Cutting a C₂₀H₁₄ cation with four hexagons into fragments: lower bounds in the Hubbard model

The neutral parent is C₂₀H₁₄, with the SMILES C=C1C=CC=C2C3=CC=CC=C3C3=CC=CC(=C)C3=C12. Its 20 carbons, numbered in that order, have one π orbital each, and the 23 bonds are 1–2–…–18, 19–20, 2–20, 6–20, 7–12, 13–19 and 17–19. The Hamiltonian is H = −t Σ hᵢⱼ + U Σ nᵢ↑nᵢ↓, where hᵢⱼ = Σσ (c†ᵢσ cⱼσ + h.c.) hops along a bond. Here t = 1 and U = 6, so energies are in units of t.

We bound E₀, the lowest energy of this finite lattice model with 19 π electrons, using interacting pieces of at most six atoms.

Bounds are rounded outwards (lower ones down, upper ones up). Gaps and percentages come from the printed numbers.

From above, the best determinant found gives −8.333 and a matrix-product state of bond dimension 300 gives E₀ ≤ −10.962, with a hopping energy of −18.1. For a lower bound, put xᵢ = nᵢ − 1 and qᵢ = xᵢ²/2. Since Σxᵢ = −1, the on-site terms equal 6Σqᵢ − 3, and any multiple μ(Σxᵢ + 1) can be subtracted. If H is cut into pieces, E₀ is at least the sum of their lowest eigenvalues, each taken over all electron numbers N and spins S (Anderson's bound).

Start with the stars (an atom and its neighbours). A piece that lies inside a larger one is dropped. Each term is shared equally among those of the 18 pieces that contain it. Here μ = −1.8, which leaves a constant of −1.2. Like pieces share a row.

piece | how many | N, S | energy ≥
−h₁₂ − 0.5(h₂₃ + h₂,₂₀) + 6q₁ + 2(q₂ + q₃) + 1.5q₂₀ + 1.8x₁ + 0.6(x₂ + x₃) + 0.45x₂₀ | 2 | 4, 1 | −1.1746
−0.5(h₂₃ + h₃₄) + 2(q₂ + q₃ + q₄) + 0.6(x₂ + x₃ + x₄) | 6 | 3, 1/2 | −0.6181
−0.5(h₂,₂₀ + h₆,₂₀ + h₁₉,₂₀) + 2q₂ + 1.5(q₆ + q₁₉ + q₂₀) + 0.6x₂ + 0.45(x₆ + x₁₉ + x₂₀) | 6 | 3, 1/2 | −0.9407
−0.5(h₄₅ + h₅₆) + 2(q₄ + q₅) + 1.5q₆ + 0.6(x₄ + x₅) + 0.45x₆ | 4 | 3, 1/2 | −0.6516

So E₀ ≥ −1.2 − 2×1.1746 − 6×0.6181 − 6×0.9407 − 4×0.6516 = −15.5084. The pieces' ground states disagree: ⟨h₅₆⟩ is 0.73 in {5, 6, 7, 20} but 1.18 in {4, 5, 6} (the symmetry-averaged trial state has 0.86), and ⟨q₁₉⟩ is 0.044 in {16, 17, 18, 19} but 0.206 in {13, 17, 19, 20} (the trial state has 0.117). Moving a little of a term to the piece where it contributes the higher energy raises the sum.

The next table tunes the shares, then adds a free-electron piece that spans the whole graph (its minimum is −Σ|one-electron levels|), and then lets overlapping pieces trade terms Sᵢ·Sⱼ, xᵢxⱼ and longer hops that cancel in the sum. Each entry has its own tuned μ. A linking piece is a bond that those rings miss, with its neighbours if that makes at most six.

pieces | how many | atoms in each | equal | tuned | free piece | trades | gap/hopping energy | seconds
bonds | 23 | 2 | −25.62 | −25.50 | −21.22 | −21.22 | 57% | 2.8
stars | 18 | 3–4 | −15.51 | −13.96 | −13.96 | −13.89 | 16% | 3.6
connected triples | 34 | 3 | −17.46 | −16.33 | −16.27 | −16.04 | 28% | 6.8
hexagons with linking pieces | 6 | 4–6 | −14.30 | −13.74 | −13.74 | −13.60 | 15% | 13
connected sets of four | 59 | 4 | −17.23 | −13.53 | −13.53 | −13.36 | 13% | 43
bonds with all their neighbours | 21 | 4–6 | −15.10 | −13.01 | −13.01 | −12.77 | 10% | 58

For the bonds with all their neighbours, the three steps remove 51%, 0% and 6% of the equal shares' gap. The connected sets of four end above the hexagons with linking pieces, although the latter have up to six atoms.

Here is a whole certificate on the hexagons with linking pieces, with the shares from the column “tuned” rounded. Here μ = −1.9, which leaves a constant of −1.1. Copies are images under the twofold symmetry of H. A piece's slack is its mean in the symmetry-averaged trial state less its bound.

piece | copies | N, S | energy ≥ | slack
−h₁₂ − 0.5h₂₃ − 0.7h₂,₂₀ + 6q₁ + 4.5q₂ + q₃ + 1.1q₂₀ + 1.9x₁ + 1.4x₂ + 0.3(x₃ + x₂₀) | 2 | 4, 1 | −1.169 | 0.230
−0.5h₂₃ − 0.3(h₂,₂₀ + h₆,₂₀) − (h₃₄ + h₄₅ + h₅₆) + 1.5q₂ + 5q₃ + 6(q₄ + q₅) + 2.5q₆ + 1.3q₂₀ + 0.5x₂ + 1.6x₃ + 1.9(x₄ + x₅) + 0.8x₆ + 0.3x₂₀ | 2 | 5, 1/2 | −2.156 | 0.380
−(h₆₇ + h₁₂,₁₃ + h₁₉,₂₀) − 0.7(h₆,₂₀ + h₁₃,₁₉) − 0.6h₇,₁₂ + 3.5(q₆ + q₁₃) + 3.3(q₇ + q₁₂) + 3.6(q₁₉ + q₂₀) + 1.1(x₆ + x₁₃) + x₇ + x₁₂ + 1.3(x₁₉ + x₂₀) | 1 | 6, 0 | −3.216 | 1.221
−(h₇₈ + h₈₉ + h₉,₁₀ + h₁₀,₁₁ + h₁₁,₁₂) − 0.4h₇,₁₂ + 2.7(q₇ + q₁₂) + 6(q₈ + q₉ + q₁₀ + q₁₁) + 0.9(x₇ + x₁₂) + 1.9(x₈ + x₉ + x₁₀ + x₁₁) | 1 | 5, 1/2 | −2.829 | 0.392

So E₀ ≥ −1.1 − 2×1.169 − 2×2.156 − 3.216 − 2.829 = −13.795. The slacks of all copies add up to 2.833, which is this certificate's gap, and 43% of that lies in the piece on {6, 7, 12, 13, 19, 20}. The best entry in the table of all the cuts gives −12.77 ≤ E₀ ≤ −10.962.